Ground-state bootstrap of a Fermi–Pasta–Ulam–Tsingou chain with fixed ends

On the whole of ℝ², with ħ = 1, H = ½(p_x² + p_y²) + V and
  V = 0.25[x⁴ + (y − x)⁴ + y⁴] + 0.25y².
Bound the ground energy E₀ on both sides.

Bounds, including derived ones, are rounded outwards (lower ones down, upper ones up). Widths, growth factors and percentages come from the printed numbers, and keep two significant digits.

Expanded, V = 0.5x⁴ − x³y + 1.5x²y² − xy³ + 0.5y⁴ + 0.25y². The ground state is invariant under (x, y) → (−x, −y). The partial derivatives of V are
  V_x = 2x³ − 3x²y + 3xy² − y³
  V_y = −x³ + 3x²y − 3xy² + 2y³ + 0.5y
Stationarity, ⟨[H, O]⟩ = 0, gives
  O = xp_x: ⟨p_x²⟩ = 2⟨x⁴⟩ − 3⟨x³y⟩ + 3⟨x²y²⟩ − ⟨xy³⟩
  O = yp_y: ⟨p_y²⟩ = −⟨x³y⟩ + 3⟨x²y²⟩ − 3⟨xy³⟩ + 2⟨y⁴⟩ + 0.5⟨y²⟩
  O = xp_y − yp_x: −⟨x⁴⟩ + ⟨x³y⟩ − ⟨xy³⟩ + ⟨y⁴⟩ + 0.5⟨xy⟩ = 0
So E₀ = ⟨ε⟩, with ε = 1.5x⁴ − 3x³y + 4.5x²y² − 3xy³ + 1.5y⁴ + 0.5y².

Every state has ⟨O†O⟩ ≥ 0, and the ground state also has ⟨O†[H, O]⟩ ≥ 0, as O cannot lower its energy. For O = ∂_x + W, with a polynomial W, these are ⟨P⟩ ≥ 0 and ⟨N⟩ ≥ 0, where
  P = xV_x + W² − W_x, N = ½V_xx − 2WV_x + 0.5|∇W|², and likewise in the other variables.

From below:
  O = ∂_x + 1.2x − 0.3y: P₁ = 2x⁴ − 3x³y + 3x²y² − xy³ + 1.44x² − 0.72xy + 0.09y² − 1.2
  O = ∂_y − 0.3x + 1.4y: P₂ = −x³y + 3x²y² − 3xy³ + 2y⁴ + 0.09x² − 0.84xy + 2.46y² − 1.4
  ε − 0.5P₁ − 0.5P₂ = 0.5x⁴ − x³y + 1.5x²y² − xy³ + 0.5y⁴ − 0.765x² + 0.78xy − 0.775y² + 1.3
This equals 0.99 + vᵀGv, where the positive pivots of G's Gaussian elimination show that it is a sum of squares:
  v = (y², xy, x², 1), G = [0.5, −0.5, 0.49, −0.3875; −0.5, 0.52, −0.5, 0.39; 0.49, −0.5, 0.5, −0.3825; −0.3875, 0.39, −0.3825, 0.31], pivots ≈ 0.50, 0.020, 0.015, 0.0092
Hence E₀ ≥ 0.99.

From above:
  O = ∂_x + 1.99x − 0.031y: N₃ = −7.96x⁴ + 12.064x³y − 12.126x²y² + 4.166xy³ − 0.062y⁴ + 3x² − 3xy + 1.5y² + 1.9805305
  O = ∂_y − 0.031x + 2.05y: N₄ = −0.062x⁴ + 4.286x³y − 12.486x²y² + 12.424xy³ − 8.2y⁴ + 1.5x² − 2.969xy + 0.95y² + 2.3517305
  −ε − 0.26N₃ − 0.25N₄ = 0.5851x⁴ − 1.20814x³y + 1.77426x²y² − 1.18916xy³ + 0.56612y⁴ − 1.155x² + 1.52225xy − 1.1275y² − 1.102870555
This equals −1.8 + vᵀGv:
  v = (y², xy, x², 1), G = [0.56612, −0.59458, 0.4, −0.56375; −0.59458, 0.97426, −0.60407, 0.761125; 0.4, −0.60407, 0.5851, −0.5775; −0.56375, 0.761125, −0.5775, 0.697129445], pivots ≈ 0.57, 0.35, 0.21, 0.014
Hence E₀ ≤ 1.8.

Give weight 1 to x and y and weight 2 to each momentum. Both conditions, for all O up to a total weight, and stationarity, for products of two such O, form a semidefinite program in the moments. Its least and greatest ⟨H⟩ bound E₀, and its duals are checked exactly. The width between the bounds is relative to the zero-point energy, E₀ − min V ≈ 1.22.

constraints | free moments | lower | upper | width | seconds
⟨V⟩ with position moments only | 8 | 0 | none | — | 0.01
weight 2, without ⟨O†[H, O]⟩ ≥ 0 | 7 | 1.00 | none | — | 0.02
weight 2 (8 operators) | 7 | 1.00 | 1.49 | 0.40 | 0.03
weight 3 (16 operators) | 15 | 1.2171 | 1.233 | 0.013 | 0.05
weight 4 (30 operators) | 24 | 1.2187964 | 1.21891 | 9.3×10⁻⁵ | 0.1
weight 5 (50 operators) | 39 | 1.21880030 | 1.21880042 | 9.8×10⁻⁸ | 0.7

Trial states give E₀ ≤ 1.302 (Hartree product) and E₀ ≤ 1.21880032 (44 oscillator states a variable). The bootstrap's upper bound passes the first at weight 3.

With constraints left out at weight 4, each bound's distance from the opposite end of the best interval, [1.21880030, 1.21880032], grows by the factor in brackets:

restriction | lower | upper
momenta appear in no product | 1.2132 (×1400) | 1.48 (×2400)
no product of two momenta | 1.218744 (×14) | 1.21895 (×1.4)
no O above weight 2 mixes variables | 1.207 (×3000) | 1.241 (×200)
⟨O†[H, O]⟩ ≥ 0 only to weight 3, stationarity kept | 1.2171 (×430) | 1.233 (×130)
⟨O†O⟩ only to weight 3 | 1.21797 (×210) | 1.2219 (×28)

The same constraints bound other means. The further columns are uncertified.

mean of | certified at weight 4 | a loose optimum at weight 2, without ⟨O†[H, O]⟩ ≥ 0 | Hartree product state
x² | [0.36886, 0.36900] | 0.4470 | 0.31
y² | [0.33652, 0.33664] | 0.38 | 0.29
xy | [0.10002, 0.10011] | 0.094 | 0 within 10⁻⁴
x⁴ | [0.37834, 0.37847] | 0.3178 | 0.27
p_x² | [0.75035, 0.75045] | 0.59 | 0.81

The loose optimum has ⟨x⁴⟩/⟨x²⟩² = 1.59, while the true ratio is in [2.778, 2.782]. O = x + 0.81y − 0.04x³ − 0.02x²y − 0.04xy² has zero mean, ⟨O[H, O]⟩ ≤ 0.759 and ⟨O²⟩ ≥ 0.6911, so E₁ − E₀ ≤ 1.099 (diagonalization gives 1.097). A Gaussian with variances 0.31 and 0.28 gives E₀ ≤ 1.3117, above the best upper bound by 7.6% of the zero-point energy.